A ring of 22 squares around 1/10 of a flux quantum

· · · A B · ·
· · C D E · ·
· · F ○ G H ·
· · I ○ J K L
· M N ○ O P ·
Q R S T U V ·

A flux f = 1/10 threads the hole ○, and the lettered unit squares are field-free, with Neumann walls. Bound the lowest eigenvalue λ₁ of the continuum magnetic Laplacian.

Bounds, including those on the difference between two levels, are rounded outwards (lower ones down, upper ones up). Gaps and that difference come from the printed bounds.

For an upper bound, let ψ have constant modulus, and let its phase change only across the strips from the hole to the outside: F, I and T of length 1; AD, GH, MN and OP of length 2; JKL of length 3. They add like resistors, to Σ1/length = 16/3, so λ₁ ≤ (π/5)²/(22×16/3) ≤ 0.00337.

From below, split ψ into its means on the squares and a remainder, which costs at least π². That gives 1/λ₁ ≤ 1/a + 1/π², where a is the lowest level of the squares' graph Laplacian, with the phase π/5 on ST. Less 0.00172, that matrix has these Gaussian pivots:

square | neighbours | diagonal | pivot
A | B D | 1.99828 | 1.998
B | A E | 1.99828 | 1.498
C | D F | 1.99828 | 1.998
D | A C E | 2.99828 | 1.830
E | B D G | 2.99828 | 1.358
F | C I | 1.99828 | 1.263
G | E H J | 2.99828 | 2.205
H | G K | 1.99828 | 1.545
I | F N | 1.99828 | 1.180
J | G K O | 2.99828 | 2.398
K | H J L P | 3.99828 | 2.643
L | K | 0.99828 | 0.620
M | N R | 1.99828 | 1.998
N | I M S | 2.99828 | 1.638
O | J P U | 2.99828 | 2.398
P | K O V | 2.99828 | 1.645
Q | R | 0.99828 | 0.998
R | M Q S | 2.99828 | 1.342
S | N R T | 2.99828 | 1.111
T | S U | 1.99828 | 1.098
U | O T V | 2.99828 | 1.389
V | P U | 1.99828 | 0.00018

All 22 are positive, so a > 0.00172 and λ₁ ≥ 0.00171. On Crouzeix–Raviart triangles of diameter h:

h | edges | Liu's bound | linear Ritz | gap/Ritz | time
1 | 149 | 0.00188 | 0.00233 | 19% | 20 ms
1/2 | 562 | 0.00199 | 0.00218 | 8.7% | 40 ms
1/4 | 2180 | 0.002050 | 0.002123 | 3.4% | 70 ms
1/8 | 8584 | 0.002071 | 0.002101 | 1.4% | 0.3 s

Given Liu's bound on a higher level, Lehmann–Goerisch with quartic elements encloses two.

f | graph bound | given | λ₁ | λ₂ | strips' bound
1/16 | 0.000675 | λ₃ ≥ 0.228 | 0.0008159 to 0.0008160 | 0.1527 to 0.1528 | 3π²/22528 ≤ 0.00132
1/10 | 0.00171 | λ₃ ≥ 0.234 | 0.002085 to 0.002087 | 0.1463 to 0.1464 | 3π²/8800 ≤ 0.00337
1/8 | 0.00268 | λ₃ ≥ 0.239 | 0.003255 to 0.003256 | 0.1411 to 0.1412 | 3π²/5632 ≤ 0.00526
1/4 | 0.0105 | λ₃ ≥ 0.265 | 0.01286 to 0.01287 | 0.1112 to 0.1113 | 3π²/1408 ≤ 0.0211
3/8 | 0.0230 | λ₃ ≥ 0.285 | 0.02805 to 0.02806 | 0.08181 to 0.08183 | 27π²/5632 ≤ 0.0474
7/16 | 0.0299 | λ₃ ≥ 0.29 | 0.03660 to 0.03661 | 0.06953 to 0.06955 | 147π²/22528 ≤ 0.0645
1/2 | 0.0338 | λ₃ ≥ 0.292 | 0.04155 to 0.04156 | 0.06332 to 0.06333 | 3π²/352 ≤ 0.0842

At f = 1/2 they avoid crossing by 0.0217 to 0.0218, and the lower quartic state has these probabilities, in percent and uncertified:

  ·   ·   · 3.8 4.4   ·   ·
  ·   · 1.5 3.3 4.9   ·   ·
  ·   · 0.3   ○ 6.5 7.3   ·
  ·   · 0.2   ○ 7.4 7.8 8.3
  · 1.8 1.5   ○ 7.3 7.7   ·
2.4 2.3 2.8 4.5 6.5 7.5   ·